Weighted clusters for the spin-1/2 ring-exchange model on a bond-depleted body-centred cubic lattice, J = (0.3, 1), K = 0.3

Spins 1/2 sit on an infinite body-centred cubic lattice with 1/3 of its bonds removed. Its 3D cell has six sites (A1 to A4, B1, B2), and A2(1,0,0) is A2 shifted by (1,0,0) cells. Each cell's 16 bonds form two symmetry classes:
class 1, J₁ = 0.3: A1–A2, A1–A2(1,0,0), A1–A2(0,−1,0), A1–A2(1,−1,0), A3–A4, A3–A4(−1,0,0), A3–A4(0,−1,0), A3–A4(−1,−1,0) (making sheets)
class 2, J₂ = 1: A1–B1, A1–B1(1,1,0), A2–B2, A2–B2(−1,1,0), A3–B1, A3–B1(−1,−1,0), A4–B2(−1,0,1), A4–B2(0,−1,1) (making one-dimensional strands)
H = Σ J Sᵢ·Sⱼ + K Σ R counts each bond once, with K = 0.3 and ħ = 1. Each cell has a term R on the rings A1–A2–A1(0,1,0)–A2(1,0,0), A1–A2(1,−1,0)–A1(1,0,0)–A2(1,0,0), A3–A4(−1,0,0)–A3(0,1,0)–A4 and A3–A4(0,−1,0)–A3(1,0,0)–A4. It is the cyclic permutation of the four spins plus its inverse. Bound the ground-state energy per site, e.

Bounds are rounded outwards (lower ones down, upper ones up). Unless stated otherwise, gaps and percentages come from the printed numbers.

Let c₁, c₂ be the means of ⟨S·S⟩ over each class and r that of ⟨R⟩ over the rings. Then e = 0.4 c₁ + (4/3)c₂ + 0.2 r. One bond has S·S = −3/4, 1/4 at total spin 0, 1, with levels −0.225, 0.075 in class 1; −0.75, 0.25 in class 2. R lies between −2 and 2. Term by term, e ≥ −(4/3) × 0.225 − (4/3) × 0.75 − (2/3) × 0.6 = −1.7000.

Any state bounds e from above. These repeat a unit along the given cell vectors, perhaps with commuting or disjoint gates on top, so that interval arithmetic can evaluate them on the infinite lattice.
optimized unit | repeated by | e ≤
six unentangled spins | (1,0,0) (0,1,0) (0,0,1) | −0.4333
two 12-site clusters | (2,0,0) (1,−2,0) (0,0,1) | −0.5373
two 12-site clusters joined by four 4-site gates | (2,0,0) (1,−2,0) (0,0,1) | −0.5569

For Anderson's cluster bound, spread one cell's total couplings, 2.4 for c₁, 8 for c₂ and 1.2 for r, over the matching terms in a cluster, to make an operator W. Averaged over its symmetry copies, ⟨W⟩ = 6e in the ground state, so e ≥ λ/6 for its lowest eigenvalue λ. The weights can be tuned, and other terms added with weights that cancel over equivalent places, since neither changes that average. These are six of 43 clusters tried with tuned weights, each the best trade-off of bound and simplicity in its size range, except V, picked as a weaker contrast:
I, a hexagon with one of its 20 neighbours: A1, A2, A1(−1,0,0), A2(−1,−1,0), A1(−1,−1,0), B1, A2(0,−1,0)
II, a hexagon with three of its 20 neighbours: A1, A2, A1(−1,0,0), A2(−1,−1,0), A1(−1,−1,0), B1, A2(0,−1,0), B1(−1,0,0), B1(0,1,0)
III, a hexagon with five of its 20 neighbours: A1, A2, A1(−1,0,0), A2(−1,−1,0), A1(−1,−1,0), B1, A2(0,−1,0), B1(−1,0,0), B1(0,1,0), A3, A3(1,1,0)
IV, A1 with its six neighbours and six further sites: A1, A2, A2(1,−1,0), B2, B1, B1(1,1,0), A3(1,1,0), A2(1,0,0), A2(0,−1,0), A1(1,0,0), A1(−1,0,0), A1(0,1,0), A1(0,−1,0)
V, A1 with its six neighbours and six further sites: A1, A2, A2(1,−1,0), A2(1,0,0), A2(0,−1,0), B1, B1(1,1,0), A3, A3(2,2,0), A1(1,0,0), A1(−1,0,0), A1(0,1,0), A1(0,−1,0)
VI, a square with ten of its 14 neighbours and two further sites: A1, A2, B2, A2(1,−1,0), A4(1,0,−1), A4(0,1,−1), A3(1,1,−1), A2(1,0,0), A2(0,−1,0), B1, B1(1,1,0), A1(1,0,0), A1(−1,0,0), A1(0,1,0), A1(0,−1,0), A3(1,1,0)

The table has certified lower bounds on e, with the number of free weights in brackets. The gap is from a row's best bound to the best trial state's energy, relative to 0.6069, that state's depth below the infinite-temperature energy 0.05.
cluster | sites | bonds by class | equal weights | tuned weights | added pair terms | added four-site terms | gap | seconds
I | 7 | 7+2 | −0.9585 | −0.9358 (3) | −0.9346 (4) | −0.9299 (5) | 61% | 0.1
II | 9 | 7+4 | −0.8863 | −0.8149 (4) | −0.8053 (8) | −0.7824 (27) | 37% | 0.4
III | 11 | 7+6 | −0.8450 | −0.7676 (5) | −0.7551 (12) | −0.7434 (55) | 31% | 3
IV | 13 | 12+6 | −0.8921 | −0.7661 (5) | −0.7557 (12) | not run | 33% | 2
V | 13 | 12+4 | −0.9446 | −0.7758 (4) | −0.7711 (8) | not run | 35% | 1
VI | 16 | 14+8 | −0.8531 | −0.7195 (7) | −0.7016 (22) | not run | 24% | 31
On VI, tuned weights close 45% of the gap from −0.8531 and added pair terms 6.0%. The 11 sites of III beat the 13 of V by 0.0277.

Number the sites of VI from 1 to 16. Each row's terms share its weight evenly.
for | terms | equal weight | mean in a ground state of that W | tuned weight
c₁ | 1–2, 1–4 | 12/35 | 0.074 | 1.3
c₁ | 1–8, 1–9 | 12/35 | 0.032 | 1.18
c₁ | 2–13, 2–14, 4–12, 4–15 | 24/35 | −0.351 | 0.02
c₁ | 5–7, 6–7 | 12/35 | −0.467 | 0
c₁ | 8–12, 8–14, 9–13, 9–15 | 24/35 | −0.444 | −0.1
c₂ | 1–10, 1–11 | 2 | −0.420 | 2.9
c₂ | 2–3, 3–4 | 2 | −0.276 | 2.97
c₂ | 3–5, 3–6 | 2 | −0.415 | 2.07
c₂ | 10–16, 11–16 | 2 | −0.495 | 0.06
r | 1–2–14–8, 1–4–12–8, 13–9–1–2, 15–9–1–4 | 1.2 | −1.031 | 1.2
Equal weights let c₂ be −0.495 on 10–16 but −0.276 on the equivalent 2–3. Tuning gives these two terms the weights 0.030 and 1.5, and both means become −0.359 in a mixture of the tuned W's lowest states. For total Sᶻ = 0, 1, 2, 3, 4, W's lowest levels are −4.3167, −4.3167, −4.3167, −4.3127, −4.2901, and no other sector goes below the least of them. With these rounded weights, interval Cholesky factorization proves W ≥ −4.3168, so e ≥ −0.7195.

That optimum still tells apart operators that the lattice makes equivalent. Added terms equalize the sets (a), (b) and (c) in turn, each the best of up to four tried, using four of the 15 further free weights.
set | added terms | mean just before its turn | weight
(a) | S·S on 2–4 | 0.182 | −0.29
(a) | S·S on 5–6 | 0.250 | 0.617
(a) | S·S on 12–15, 13–14 | 0.001 | −0.327
(b) | S·S on 8–9 | 0.124 | −0.204
(b) | S·S on 12–14, 13–15 | 0.212 | 0.204
(c) | S·S on 3–8, 3–9 | 0.073 | −0.141
(c) | S·S on 10–13, 10–15, 11–12, 11–14 | 0.138 | 0.141
The ten earlier weights are now 1.137, 0.885, 0.31, 0, 0.068, 2.425, 3.066, 2.484, 0.025, 1.2. With this rounding, W ≥ −4.2184, so e ≥ −0.7031, a gain of 0.0164. With unrounded weights, the three steps bring 83%, 11% and 6% of the gain. The table's −0.7016 comes from a separate certificate, with all 22 free weights tuned to seven decimals.

The best lower bound is the table's entry for VI with added pair terms, whose certificate isn't printed. So −0.7016 ≤ e ≤ −0.5569, which is 0.1236 to 0.2683 below the unentangled state's −0.4333.
uncertified mean | optimum of cluster VI | best trial state | difference × coefficient in e
c₁ | −0.1345 | −0.2008 | −0.0265
c₂ | −0.3553 | −0.3547 | 0.0008
r | −0.8702 | −0.0189 | 0.1703
The last column adds up to 0.1446, which differs from cluster VI's gap of 0.1447 owing to rounding.

Retuning cluster IV, without added terms, at other values of K gives these bounds, beside its uncertified means:
K | e ≥ | c₁ | c₂ | r
−0.3 | −0.8377 | 0.14 | −0.45 | 1.45
−0.1 | −0.7096 | −0.09 | −0.49 | 0.39
0.1 | −0.6986 | −0.15 | −0.47 | −0.17
0.5 | −0.8783 | −0.09 | −0.40 | −0.95
0.7 | −1.0135 | −0.09 | −0.36 | −1.07
1.1 | −1.3202 | −0.11 | −0.29 | −1.22
Used as a trial state at another K, the original ground state has energy e + ((2/3)r)(K − 0.3), which can't be below that row's bound. Since e ≤ −0.5569, K = 1.1 gives r ≥ (−1.3202 + 0.5569)/(8/15) ≥ −1.432 and K = −0.1 gives r ≤ (−0.7096 + 0.5569)/(−4/15) ≤ 0.573.